A wire network of five cells at flux 1/6 per square

· 1 1 2 · · ·
3 1 1 4 4 5 5
1 1 1 · · · ·
1 · · · · · ·

Equal digits mark the unit squares of one cell, and thin wires follow the cells' outlines. With f = 1/6 flux quanta per square, bound the lowest eigenvalue λ of (−i d/ds − a)², where a is the vector potential along a wire and junctions are Kirchhoff. In a superconductor, λ sets the Little–Parks shift of Tc.

Bounds are rounded outwards (lower ones down, upper ones up). Percentages come from the printed bounds.

From the picture's lower left corner, the junctions are at A(3, 4), B(1, 3), C(3, 3), D(4, 3), E(5, 3), F(0, 2), G(3, 2), H(5, 2). A ring of length P whose flux is δ from an integer costs at least (2πδ/P)². Share out each wire's kinetic energy among rings:

cells enclosed | wires | P | flux | level | share | share×level ≥
2 | AC AD CD | 4 | 1/6 | π²/144 | 1/5 | 0.0137
3 | BF BF′ | 4 | 1/6 | π²/144 | 2/5 | 0.0274
4 | CD CG DE EH GH | 6 | 1/3 | π²/81 | 1/5 | 0.0243
5 | EH EH′ | 6 | 1/3 | π²/81 | 3/10 | 0.0365
1, 2 | AB AD BF CD CG FG | 16 | 3/2 | π²/256 | 1/5 | 0.0077
1, 3 | AB AC BF′ CG FG | 14 | 3/2 | π²/196 | 1/2 | 0.0251
1, 4 | AB AC BF CD DE EH FG GH | 18 | 5/3 | π²/729 | 1/5 | 0.0027
2, 4 | AC AD CG DE EH GH | 8 | 1/2 | π²/64 | 1/10 | 0.0154
1, 2, 3, 4, 5 | AB AD BF′ DE EH′ FG GH | 22 | 7/3 | π²/1089 | 1/10 | 0.0009

No wire's shares may exceed 1 in all, and each wire collects share×level from every ring through it. The phase θ is for later.

wire | cells beside it | ℓ | θ = 2πf∫x dy | share used | cost per probability
AB | 1 | 3 | −π/3 | 1 | 0.0077 + 0.0251 + 0.0027 + 0.0009 = 0.0364
AC | 1, 2 | 1 | −π | 1 | 0.0137 + 0.0251 + 0.0027 + 0.0154 = 0.0569
AD | 2 | 2 | −4π/3 | 3/5 | 0.0137 + 0.0077 + 0.0154 + 0.0009 = 0.0377
BF | 1, 3 | 2 | −π/3 | 4/5 | 0.0274 + 0.0077 + 0.0027 = 0.0378
BF′ | 3 | 2 | 0 | 1 | 0.0274 + 0.0251 + 0.0009 = 0.0534
CD | 2, 4 | 1 | 0 | 4/5 | 0.0137 + 0.0243 + 0.0077 + 0.0027 = 0.0484
CG | 1, 4 | 1 | −π | 1 | 0.0243 + 0.0077 + 0.0251 + 0.0154 = 0.0725
DE | 4 | 1 | 0 | 3/5 | 0.0243 + 0.0027 + 0.0154 + 0.0009 = 0.0433
EH | 4, 5 | 1 | −5π/3 | 4/5 | 0.0243 + 0.0365 + 0.0027 + 0.0154 = 0.0789
EH′ | 5 | 5 | −7π/3 | 2/5 | 0.0365 + 0.0009 = 0.0374
FG | 1 | 7 | 4π/3 | 1 | 0.0077 + 0.0251 + 0.0027 + 0.0009 = 0.0364
GH | 4 | 2 | 0 | 3/5 | 0.0243 + 0.0027 + 0.0154 + 0.0009 = 0.0433

The cheapest wire bounds the whole, so λ ≥ 0.0364, set by AB and FG. From above, London's trial state has constant modulus. If its phase winds (2, 0, 0, 0, 0) times around the cells, its loop currents 2πj obey Kirchhoff's equations, with lengths as resistances and winding − flux as the source:

14j₁ − j₂ − 2j₃ − j₄ = 2 − 4/3
−j₁ + 4j₂ − j₄ = −1/6
−2j₁ + 4j₃ = −1/6
−j₁ − j₂ + 6j₄ − j₅ = −1/3
−j₄ + 6j₅ = −1/3

Thus j ≈ (0.03571, −0.05002, −0.02381, −0.06912, −0.06708), and Σj×(right side) ≈ 0.08151. Times 4π², over the total length 28, this gives λ ≤ 0.1150. The windings (1, 0, 0, 0, 0) give the next-lowest value, 0.1273.

Solving on each wire gives an exact count. The levels below k² number Σ⌊kℓ/π⌋ plus the negative pivots of the Hermitian matrix with diagonal Σ cot kℓ and off-diagonals −Σexp(iθ)/sin kℓ.

Here every kℓ is below π, so only the pivots count.

k | pivots, A to H | count
0.2611 | 6.48, 4.17, 8.74, 6.08, 5.29, 0.152, 1.01, 0.094 | 0
0.2612 | 6.48, 4.17, 8.74, 6.08, 5.29, 0.150, 0.991, −0.0017 | 1

The count gives 0.068173 ≤ λ ≤ 0.068226. The rings reach 53% of that upper bound, and London's exceeds it by 69%.

The three methods at this and other fields:

flux f | rings' bound, best shares | λ | London's bound | windings
1/16 | 0.0172 | 0.0316 to 0.0317 | 0.0327 | (1, 0, 0, 0, 0)
1/8 | 0.0222 | 0.0384 to 0.0385 | 0.0552 | (1, 0, 0, 0, 0)
1/6 | 0.0381 | 0.068173 to 0.068226 | 0.115 | (2, 0, 0, 0, 0)
3/16 | 0.0364 | 0.0700 to 0.0701 | 0.125 | (2, 0, 0, 0, 0)
1/4 | 0.0341 | 0.0759 to 0.0760 | 0.136 | (2, 0, 0, 1, 0)
3/8 | 0.0294 | 0.0874 to 0.0875 | 0.131 | (3, 0, 0, 1, 1)
1/2 | 0.0307 | 0.0594 to 0.0595 | 0.182 | (4, 0, 1, 1, 1)